Which excitation classes a density-matrix bound needs: plumbane (PbH₄), (8e, 8o)

The model geometry is Td, with these bond lengths in Å: each Pb–H 1.76. H is the Coulomb Hamiltonian of 8 electrons in the 8 natural orbitals of a ¹A₁ CASSCF/def2-SVP (core potential on Pb) solution, with 9 inner orbitals (4 a₁, 1 a₂, 2 b₁, 2 b₂) kept full. This finite model is defined by its integrals in double precision, and its lower bounds say nothing about the continuum.

Orbitals (C2v labels; main atomic weights):
1 (a₁): σ(Pb–H); Pb 6s 61%, H 1s 37%
2 (a₁): σ(Pb–H); H 1s 58%, Pb 6p 40%
3 (b₁): σ(Pb–H1, Pb–H2); H1/H2 1s 58%, Pb 6p 40%
4 (b₂): σ(Pb–H3, Pb–H4); H3/H4 1s 58%, Pb 6p 40%
5 (a₁): σ*(Pb–H); H 1s 59%, Pb 6s 38%
6 (a₁): σ*(Pb–H); Pb 6p 55%, H 1s 40%
7 (b₁): σ*(Pb–H1, Pb–H2); Pb 6p 55%, H1/H2 1s 40%
8 (b₂): σ*(Pb–H3, Pb–H4); Pb 6p 55%, H3/H4 1s 40%

The determinant Φ with occupations |22220000⟩ lies at −194.0643 hartree. E is H's lowest singlet eigenvalue, in millihartree (mEh) from there, and −E will be called the correlation energy. If operators are sorted by whether each index is filled or empty in Φ, which classes tighten the lower bound?

Energy bounds are rounded outwards (lower ones down, upper ones up). The gaps and percentages that follow come from the printed numbers.

⟨H⟩ is linear in the one- and two-electron density matrices (the moments), so its minimum under conditions that every state obeys is a lower bound, here certified in interval arithmetic. The minimizing moments are called the optimum. With annihilators a, occupations n = a†a and their total N, ⟨B†B⟩ ≥ 0 for any linear combination B of monomials aa (D), a†a† (Q) or a†a (G). For aaa (T1) or a†aa (T2), the three-electron terms cancel in ⟨B†B + BB†⟩ ≥ 0. The moments are spin-invariant, and obey the sum rules ⟨X(N − 8)⟩ = ⟨XS_z⟩ = 0 for X = 1 or a†a.

Full CI (492 ¹A₁ functions) gives a state Ψ with the leading weights |22220000⟩ 0.937, |21121010⟩ 0.0064, |21211001⟩ 0.0064, |22202000⟩ 0.0038, |22022000⟩ 0.0038, |20222000⟩ 0.0038 and occupations 1.986, 1.962, 1.962, 1.962, 0.054, 0.025, 0.025, 0.025. Ψ proves E ≤ −68.1376 and is numerically exact, so a lower bound's gap to that is its own slack. DQG gives E ≥ −76.72 in 0.4 s, a gap of 8.5824 mEh, or 13% of the correlation energy.

Write o for an annihilator on the filled orbitals 1, 2, 3 and 4, and v for one on the empty 5, 6, 7 and 8. The column Φ has ⟨B†B⟩, or ⟨B†B + BB†⟩, in Φ for a monomial B on distinct spin orbitals. Moments are uncertified. Barring one class of monomials from the B of DQG gives:
class | monomials | Φ | E ≥ without it | factor on the gap
oo (D) | C(8,2) = 28 | 1 | −79.24 | ×1.29
ov (D) | 8×8 = 64 | 0 | −78.63 | ×1.22
vv (D) | C(8,2) = 28 | 0 | −79.67 | ×1.34
o†o† (Q) | C(8,2) = 28 | 0 | −80.25 | ×1.41
o†v† (Q) | 8×8 = 64 | 0 | −78.12 | ×1.16
v†v† (Q) | C(8,2) = 28 | 1 | −79.89 | ×1.37
o†o (G) | 8×8 = 64 | 0 | −81.42 | ×1.55
o†v (G) | 8×8 = 64 | 0 | −114.4 | ×5.39
v†o (G) | 8×8 = 64 | 1 | −113.9 | ×5.33
v†v (G) | 8×8 = 64 | 0 | −83.23 | ×1.76

Without vv, the optimum violates D, for example on orbitals 3 [σ(Pb–H1, Pb–H2)], 4 [σ(Pb–H3, Pb–H4)] and 5 [σ*(Pb–H)]. Take B₁ = a₃↓a₃↑, B₂ = a₄↓a₄↑ and B₃ = a₅↓a₅↑.
rounded mean of | Ψ | optimum
B₁†B₁ = n₃↑n₃↓ | 0.974 | 0.976
B₂†B₂ = n₄↑n₄↓ | 0.974 | 0.976
B₃†B₃ = n₅↑n₅↓ | 0.013 | 0.006
B₁†B₂ = a†₃↑a†₃↓a₄↓a₄↑ | 0.002 | 0.006
B₁†B₃ = a†₃↑a†₃↓a₅↓a₅↑ | −0.061 | −0.085
B₂†B₃ = a†₄↑a†₄↓a₅↓a₅↑ | −0.061 | −0.085
For B = B₁ + B₂ + 8B₃, the last column gives ⟨B†B⟩ = 0.976 + 0.976 + 64×0.006 + 2×0.006 − 16×0.085 − 16×0.085 = −0.372, against 0.832 in Ψ.

Without o†o†, the optimum violates Q, for example on orbitals 1 [σ(Pb–H)], 3 [σ(Pb–H1, Pb–H2)] and 7 [σ*(Pb–H1, Pb–H2)]. Take B₁ = a†₇↑a†₇↓, B₂ = a†₃↑a†₃↓ and B₃ = a†₁↑a†₁↓.
rounded mean of | Ψ | optimum
B₁†B₁ = (1−n₇↑)(1−n₇↓) = 1 − n₇↑ − n₇↓ + n₇↑n₇↓ | 0.98041 | 0.97931
B₂†B₂ = (1−n₃↑)(1−n₃↓) = 1 − n₃↑ − n₃↓ + n₃↑n₃↓ | 0.01205 | 0.01397
B₃†B₃ = (1−n₁↑)(1−n₁↓) = 1 − n₁↑ − n₁↓ + n₁↑n₁↓ | 0.00170 | 0.00909
B₁†B₂ = a₇↓a₇↑a†₃↑a†₃↓ = a†₃↑a†₃↓a₇↓a₇↑ | −0.06191 | −0.07039
B₁†B₃ = a₇↓a₇↑a†₁↑a†₁↓ = a†₁↑a†₁↓a₇↓a₇↑ | −0.01740 | −0.06161
B₂†B₃ = a₃↓a₃↑a†₁↑a†₁↓ = a†₁↑a†₁↓a₃↓a₃↑ | 0.00325 | −0.00256
For B = B₁ + 6B₂ + 8B₃, the last column gives ⟨B†B⟩ = 0.97931 + 36×0.01397 + 64×0.00909 − 12×0.07039 − 16×0.06161 − 96×0.00256 = −0.01221, against 0.81369 in Ψ.

Without o†v, the optimum violates G, for example on orbitals 2 [σ(Pb–H)], 3 [σ(Pb–H1, Pb–H2)], 4 [σ(Pb–H3, Pb–H4)], 6 [σ*(Pb–H)], 7 [σ*(Pb–H1, Pb–H2)] and 8 [σ*(Pb–H3, Pb–H4)]. Take B₁ = a†₆↑a₂↑, B₂ = a†₈↑a₄↑ and B₃ = a†₃↑a₇↑.
rounded mean of | Ψ | optimum
B₁†B₁ = n₂↑(1−n₆↑) = n₂↑ − n₂↑n₆↑ | 0.972 | 0.974
B₂†B₂ = n₄↑(1−n₈↑) = n₄↑ − n₄↑n₈↑ | 0.976 | 0.973
B₃†B₃ = (1−n₃↑)n₇↑ = n₇↑ − n₃↑n₇↑ | 0.008 | 0.024
B₁†B₂ = a†₂↑a₆↑a†₈↑a₄↑ = −a†₂↑a†₈↑a₆↑a₄↑ | −0.004 | 0.000
B₁†B₃ = a†₂↑a₆↑a†₃↑a₇↑ = a†₂↑a†₃↑a₇↑a₆↑ | 0.006 | 0.152
B₂†B₃ = a†₄↑a₈↑a†₃↑a₇↑ = a†₃↑a†₄↑a₈↑a₇↑ | −0.006 | −0.152
For B = B₁ − B₂ − 5B₃, the last column gives ⟨B†B⟩ = 0.974 + 0.973 + 25×0.024 − 2×0.000 − 10×0.152 − 10×0.152 = −0.493, against 2.036 in Ψ.

Now add one three-index class to DQG. An eigenvalue is the least value of a condition's mean square over B with coefficients of norm 1, here at the DQG optimum (– if above −10⁻⁵).
class | monomials | Φ | eigenvalue | E ≥ | gap closed
ooo (T1) | C(8,3) = 56 | 1 | – | −76.72 | 0%
oov (T1) | C(8,2)×8 = 224 | 0 | −0.0051 | −74.43 | 27%
ovv (T1) | 8×C(8,2) = 224 | 0 | −0.0042 | −74.39 | 27%
vvv (T1) | C(8,3) = 56 | 1 | – | −76.72 | 0%
o†oo (T2) | 8×C(8,2) = 224 | 0 | −0.0037 | −76.51 | 2.4%
o†ov (T2) | 8×8×8 = 512 | 0 | −0.0048 | −74.61 | 25%
o†vv (T2) | 8×C(8,2) = 224 | 1 | – | −76.72 | 0%
v†oo (T2) | 8×C(8,2) = 224 | 1 | – | −76.72 | 0%
v†ov (T2) | 8×8×8 = 512 | 0 | −0.0052 | −74.45 | 26%
v†vv (T2) | 8×C(8,2) = 224 | 0 | −0.0014 | −76.64 | 0.9%

Within ovv, the DQG optimum violates T1, for example on orbitals 1 [σ(Pb–H)], 7 [σ*(Pb–H1, Pb–H2)] and 8 [σ*(Pb–H3, Pb–H4)]. For B = a₈↓a₇↑a₁↑ (braces are anticommutators), {B†, B} = n₁↑n₇↑n₈↓ + (1−n₁↑)(1−n₇↑)(1−n₈↓) = 1 − n₁↑ − n₇↑ − n₈↓ + n₁↑n₇↑ + n₁↑n₈↓ + n₇↑n₈↓ has the mean 0.0045 in Ψ, but −0.0013 in that optimum. Alone, this inequality gains next to nothing.

Two classes in the same B also bring their cross terms. The best six of the 21 pairs within T1 or T2:
pair | their separate shares | E ≥ | gap closed
o†vv with v†ov | 0% and 26% | −71.04 | 66%
o†ov with v†oo | 25% and 0% | −71.54 | 60%
oov with vvv | 27% and 0% | −71.56 | 60%
ovv with ooo | 27% and 0% | −71.72 | 58%
oov with ovv | 27% and 27% | −73.45 | 38%
o†ov with v†ov | 25% and 26% | −73.65 | 36%

Across o†vv and v†ov, the DQG optimum violates T2, for example on orbitals 4 [σ(Pb–H3, Pb–H4)], 5, 6 [σ*(Pb–H)] and 8 [σ*(Pb–H3, Pb–H4)]. Take B₁ = a†₄↑a₈↑a₆↑, B₂ = a†₄↑a₈↑a₅↑ and B₃ = a†₅↓a₈↑a₄↓.
rounded mean of | Ψ | DQG
{B₁†, B₁} = (1−n₄↑)n₆↑n₈↑ + n₄↑(1−n₆↑)(1−n₈↑) = n₄↑ − n₄↑n₆↑ − n₄↑n₈↑ + n₆↑n₈↑ | 0.9676 | 0.9756
{B₂†, B₂} = (1−n₄↑)n₅↑n₈↑ + n₄↑(1−n₅↑)(1−n₈↑) | 0.9573 | 0.9670
{B₃†, B₃} = n₄↓(1−n₅↓)n₈↑ + (1−n₄↓)n₅↓(1−n₈↑) | 0.0079 | 0.0049
{B₁†, B₂} = [(1−n₄↑)n₈↑ − n₄↑(1−n₈↑)]a†₆↑a₅↑ = −(n₄↑ − n₈↑)a†₆↑a₅↑ | −0.0052 | −0.0046
{B₁†, B₃} = −[n₈↑ + (1−n₈↑)]a†₅↓a†₆↑a₄↓a₄↑ = −a†₅↓a†₆↑a₄↓a₄↑ | 0.0399 | 0.0363
{B₂†, B₃} = [n₈↑ + (1−n₈↑)]a†₅↑a†₅↓a₄↓a₄↑ = a†₅↑a†₅↓a₄↓a₄↑ | −0.0611 | −0.0716
For B = B₁ − B₂ − 17B₃, the last column gives ⟨B†B + BB†⟩ = 0.9756 + 0.9670 + 289×0.0049 + 2×0.0046 − 34×0.0363 − 34×0.0716 = −0.3007, against 0.7844 in Ψ. Alone, this 3×3 block gives E ≥ −76.69, closing 0.3% of the gap.

Across o†ov and v†oo, the DQG optimum violates T2, for example on orbitals 1, 2 [σ(Pb–H)] and 5, 6 [σ*(Pb–H)]. Take B₁ = a†₆↓a₂↑a₁↑ and B₂ = a†₁↓a₅↑a₁↑.
rounded mean of | Ψ | DQG
{B₁†, B₁} = n₁↑n₂↑(1−n₆↓) + (1−n₁↑)(1−n₂↑)n₆↓ = n₆↓ + n₁↑n₂↑ − n₁↑n₆↓ − n₂↑n₆↓ | 0.9673 | 0.9814
{B₂†, B₂} = n₁↑(1−n₁↓)n₅↑ + (1−n₁↑)n₁↓(1−n₅↑) | 0.0048 | −0.0004
{B₁†, B₂} = [n₁↑ + (1−n₁↑)]a†₁↓a†₂↑a₆↓a₅↑ = a†₁↓a†₂↑a₆↓a₅↑ | 0.0258 | 0.0366
The last column's −0.0004 for B₂ is already impossible, and the cross term makes it worse. For B = B₁ − 16B₂, ⟨B†B + BB†⟩ = 0.9814 − 256×0.0004 − 32×0.0366 = −0.2922, against 1.3705 in Ψ. Alone, this 2×2 block gives E ≥ −76.68, closing 0.5% of the gap.

From the best pair, classes are added according to the eigenvalue that they expose at the last optimum.
added | eigenvalue | spin-adapted operators | E ≥ | gap over −E | DQG gap closed | seconds
o†vv, v†ov | −0.0086 | 280 | −71.04 | 4.3% | 66% | 0.6
o†ov | −0.0016 | 472 | −70.029 | 2.8% | 78% | 1.4
o†oo | −0.00075 | 560 | −68.897 | 1.1% | 91% | 2.0
v†vv | −0.00017 | 648 | −68.535 | 0.58% | 95% | 2.9
v†oo | −0.00011 | 736 | −68.2063 | 0.10% | 99.2% | 2.6
ooo, oov, ovv, vvv | not calculated | 960 | −68.2053 | 0.099% | 99.2% | 3.2

With 29% of the operators, o†vv and v†ov bring 67% of what all of T1 and T2 bring.